Order of two Bloch levels at Γ in a tetragonal lattice with space group P4₂nm

A particle in the infinite continuum has H = −∇² + V, with

V = 0.8 C₁ − C₂ − C₃
C₁ = cos x cos z + cos y cos z
C₂ = cos x sin z + cos y sin z
C₃ = sin x sin y cos z

The coordinates are the phases bᵢ·r of the cell's reciprocal basis, so ∇² = ∂x² + ∂y² + 1.5∂z², with energies in units of ħ²b₁²/2m. Reciprocal vectors G = (h, j, l) have integer entries, and |G|² = h² + j² + 1.5l².

At Bloch vector k = (0, 0, 0), sector A is odd under (x, y, z) → (−x + π, y + π, z + π) and (−y, −x, z). Sector B is even under (x + π, −y + π, z + π), and odd under (−x + π, y + π, z + π). Bound their lowest levels, E_A and E_B, and Δ = E_B − E_A.

Bounds are rounded outwards (lower ones down, upper ones up), and each term in a sum's upper bound is rounded up. Percentages, and bounds on Δ for this V, come from the printed numbers.

Term by term V ≥ −(0.8×2 + 1×2 + 1×1) = −4.6, and subdividing the cell proves V ≥ v = −2.57.

Sector A has symmetrized waves of kinetic energy 1, 5, 5.5, …, of which four are needed.

function | kinetic energy t | mean square
f₁ = cos x − cos y | 1 | 1
f₂ = cos 2x cos z − cos 2y cos z | 5.5 | 1/2
f₃ = cos 2x sin z − cos 2y sin z | 5.5 | 1/2
f₄ = sin 2x sin y cos z − sin x sin 2y cos z | 6.5 | 1/4

C₁f₁ = (1/2) f₂
C₂f₁ = (1/2) f₃
C₃f₁ = (1/2) f₄
Vf₁ = 0.4 f₂ − 0.5 f₃ − 0.5 f₄

So f₁ has energy θ = 1, and squared couplings (after normalization) w₂ = 0.4²/2 = 0.08, w₃ = 0.5²/2 = 0.125 and w₄ = 0.5²/4 = 0.0625. W = V − v is nonnegative with mean 2.57 in f₁, so Cauchy–Schwarz gives W ≥ |Wf₁⟩⟨Wf₁|/⟨f₁, Wf₁⟩ (Aronszajn). This rank-one term lifts the lowest level of −∇² + v from −1.57 to at least E, for any E between that and the next level, 2.43, at which Σ w/(t + v − E) ≤ 2.57²/(E + 1.57) − 2.57. At E = 0.88 the left side is 0.205/2.05 + 0.0625/3.05 ≤ 0.100 + 0.021 = 0.121 and the right is at least 0.125, so E_A ≥ 0.88. V averages 0 in f₃, so f₁ + u f₃ has energy (1 − 0.5 u + 2.75 u²)/(1 + 0.5 u²), and u = 0.11 gives E_A ≤ 0.98.

Sector B starts at t = 1, 2, 2.5, …, of which seven are needed.

function | t | mean square
g₁ = sin y | 1 | 1/2
g₂ = sin x cos z | 2.5 | 1/4
g₃ = cos x sin y sin z | 3.5 | 1/8
g₄ = cos x sin y cos z | 3.5 | 1/8
g₅ = sin 2y sin z | 5.5 | 1/4
g₆ = sin 2y cos z | 5.5 | 1/4
g₇ = sin x cos 2y cos z | 6.5 | 1/8

C₁g₁ = g₄ + (1/2) g₆
C₂g₁ = g₃ + (1/2) g₅
C₃g₁ = (1/2) g₂ − (1/2) g₇
Vg₁ = −0.5 g₂ − g₃ + 0.8 g₄ − 0.5 g₅ + 0.4 g₆ + 0.5 g₇

Here θ = 1, and w₂ = 0.5²/2 = 0.125, w₃ = 1²/4 = 0.25, w₄ = 0.8²/4 = 0.16, w₅ = 0.5²/2 = 0.125, w₆ = 0.4²/2 = 0.08 and w₇ = 0.5²/4 = 0.0625. Now W has mean 2.57, and E = −0.58 lies between −1.57 and −0.57. The sum is 0.125/0.51 + 0.41/1.51 + 0.205/3.51 + 0.0625/4.51 ≤ 0.246 + 0.272 + 0.059 + 0.014 = 0.591, against 2.57²/0.99 − 2.57 ≥ 4.101, so E_B ≥ −0.58. V averages 0 in g₃, so g₁ + u g₃ has energy (1 − 0.5 u + 0.875 u²)/(1 + 0.25 u²), and u = 0.39 gives E_B ≤ 0.91.

So far −1.56 ≤ Δ ≤ 0.03, which leaves the order open. Now let P project on a sector's n functions of least kinetic energy, listed above or not. Ritz's upper bound ignores the rest. Schur's lower bound keeps the couplings to them, but lowers V to −2.57 among them. Aronszajn's lowers W = V + 2.57 ≥ 0 to WP(PWP)⁻¹PW, and also bounds the second level, which Temple's inequality needs.

sector | n | Ritz (upper) | Schur | Aronszajn | Temple | (upper − best lower)/splitting | time
A | 1 | 1.00 | 0.87 | 0.88 | 0.81 | 50% | 3 ms
A | 4 | 0.954 | 0.931 | 0.931 | 0.930 | 9.6% | 3 ms
A | 9 | 0.94217 | 0.94153 | 0.94155 | 0.94063 | 0.26% | 3 ms
A | 21 | 0.9416807 | 0.9416754 | 0.9416755 | 0.9416579 | 0.0022% | 4 ms
A | 50 | 0.94167628 | 0.94167617 | 0.94167617 | 0.94167551 | 4.6×10⁻⁵% | 6 ms
B | 1 | 1.00 | −0.58 | −0.58 | no bound | 660% | 4 ms
B | 4 | 0.92 | 0.24 | 0.33 | −35.76 | 246% | 4 ms
B | 9 | 0.77 | 0.64 | 0.65 | 0.27 | 50% | 4 ms
B | 20 | 0.7065 | 0.7008 | 0.7010 | 0.6506 | 2.3% | 5 ms
B | 47 | 0.70240 | 0.70216 | 0.70216 | 0.69853 | 0.10% | 8 ms
B | 104 | 0.70219800 | 0.70219723 | 0.70219724 | 0.70217385 | 0.00032% | 19 ms

Hence −0.23947904 ≤ Δ ≤ −0.23947817, and B is lower. Among all the levels at this k (uncertified), E_A is band 5 and E_B is shared by bands 3 and 4.

First-order perturbation theory gives Δ = 0, missing the splitting. Second order gives 1 − 0.205/4.5 − 0.0625/5.5 ≈ 0.9431 for A, which is provably too high, by about 0.59% of |Δ|. For B it gives 1 − 0.125/1.5 − 0.41/2.5 − 0.205/4.5 − 0.0625/5.5 ≈ 0.6957, which is provably too low, by about 2.7% of |Δ|.

With λV in place of V, the two unrounded second-order sums predict Δ ≈ −0.2473 λ².

λ | predicted | certified Δ
−1 | −0.247 | [−0.240, −0.239]
0.25 | −0.0155 | [−0.0155, −0.0154]
0.5 | −0.0618 | [−0.0613, −0.0612]
1 | −0.247 | [−0.240, −0.239]
2 | −0.989 | [−0.886, −0.885]
4 | −3.96 | [−2.53, −2.52]